Casimir inequalities for a spin-(½, 2, ½) Heisenberg strip with three sites, one triangle and one square per cell

Each cell n ∈ ℤ has spins aₙ, bₙ and cₙ of lengths ½, 2 and ½ (ħ = 1), and

H = Σₙ [−2 (aₙ·bₙ + aₙ·aₙ₊₁) + 3 (aₙ·cₙ + bₙ·cₙ + cₙ·aₙ₊₂)].

Bound the ground-state energy per cell, e, in exact rationals by adding angular momenta.

Bounds and percentage ranges are rounded outwards (lower ends down, upper ends up), but a fraction's decimal after ≈ is rounded to the nearest. The gap and percentages come from the printed bounds.

Averaged over n, let x = ⟨aₙ·bₙ⟩, y = ⟨aₙ·cₙ⟩, z = ⟨aₙ·aₙ₊₁⟩, u = ⟨bₙ·cₙ⟩ and v = ⟨cₙ·aₙ₊₂⟩, so that e = −2x + 3y − 2z + 3u + 3v. A block here is two groups of spins, with one coupling inside each and one between them. The pairs in a group of total length A add up to [A(A + 1) − Σs(s + 1)]/2, and groups of lengths A ≥ B have a scalar product in [−B(A + 1), AB]. A block's lowest level is a linear inequality on the means, and a linear program combines these.

Single bonds give x ≤ 1, y ≥ −3/4, z ≤ 1/4, u ≥ −3/2 and v ≥ −3/4, so e ≥ −2 − 9/4 − 1/2 − 9/2 − 9/4 = −23/2 = −11.5.

Blocks of three spins:
- c₁·(a₁ + b₁) ≥ −½×(5/2 + 1), so y + u ≥ −7/4 (the last optimum had −9/4).
- c₁·(a₁ + a₃) ≥ −½×(1 + 1), so y + v ≥ −1 (was −3/2).
- c₁·(b₁ + a₃) ≥ −½×(5/2 + 1), so u + v ≥ −7/4 (was −9/4).
Then e = −2x + (3/2)(y + u) + (3/2)(y + v) − 2z + (3/2)(u + v) ≥ −2 − 21/8 − 3/2 − 1/2 − 21/8 = −37/4 = −9.25. An optimal point is x = 1, y = −1/2, z = 1/4, u = −5/4, v = −1/2.

Blocks of four spins:
- c₁·(a₁ + b₁ + a₃) ≥ −½×(3 + 1), so y + u + v ≥ −2 (was −9/4).
Then e = −2x + 3(y + u + v) − 2z ≥ −2 − 6 − 1/2 = −17/2 = −8.5. An optimal point is x = 1, y = −1/4, z = 1/4, u = −1, v = −3/4. Such blocks of five or six gain nothing in x, y, z, u and v alone.

All two-group blocks of up to six among nine consecutive spins (ordered a₁, b₁, c₁, a₂, …), with 24 unknowns, stay at −17/2.

From above, take products of blocks in which two groups at full length are coupled to their least total spin. The projection theorem gives the moments, and a bond between blocks has their product. Periods of 1, 2 and 3 cells were searched.
- Single spins, repeated every cell: point a₁, b₁ up and c₁ down. Then x = 1, y = −1/4, z = 1/4, u = −1 and v = −1/4, so e ≤ −7.
- Pairs, repeated every cell: couple b₁ with c₁ to total spin 3/2, pointing up, so that ⟨b₁·c₁⟩ = −3/2, ⟨bᶻ₁⟩ = 9/5 and ⟨cᶻ₁⟩ = −3/10; point a₁ up. Then x = 9/10, y = −3/20, z = 1/4, u = −3/2 and v = −3/20, so e ≤ −77/10 = −7.7.
- Up to five spins, repeated every cell: couple a₁ + b₁ (spin 5/2) with c₁ to total spin 2, pointing up, so that ⟨a₁·c₁⟩ = −7/20, ⟨b₁·c₁⟩ = −7/5, ⟨aᶻ₁⟩ = 7/15, ⟨bᶻ₁⟩ = 28/15 and ⟨cᶻ₁⟩ = −1/3. Then x = 1, y = −7/20, z = 49/225, u = −7/5 and v = −7/45, so e ≤ −7337/900 ≈ −8.1522.

Numerically, locally translation-invariant density matrices on 8 spins certify e ≥ −8.385 (1 s for the best cluster tried), and a matrix-product state of bond dimension 32 certifies e ≤ −8.349 (1 s). The gap between the rational bounds −17/2 and −7337/900 is 0.348, about 4.2% of |e| ≈ 8.349. By the numerical bounds, the rational lower bound's own error is 33 to 44% of that gap.

The matrix-product state has x = 0.985, y = −0.313, z = 0.230, u = −1.388 and v = −0.272 (uncertified). Its excess over −17/2 is the sum of each inequality's slack times its multiplier:

inequality | slack | multiplier | product
x ≤ 1 | 0.015 | 2 | 0.030
y + u + v ≥ −2 | 0.027 | 3 | 0.081
z ≤ 1/4 | 0.020 | 2 | 0.040

These products, from the rounded means, add up to 0.151.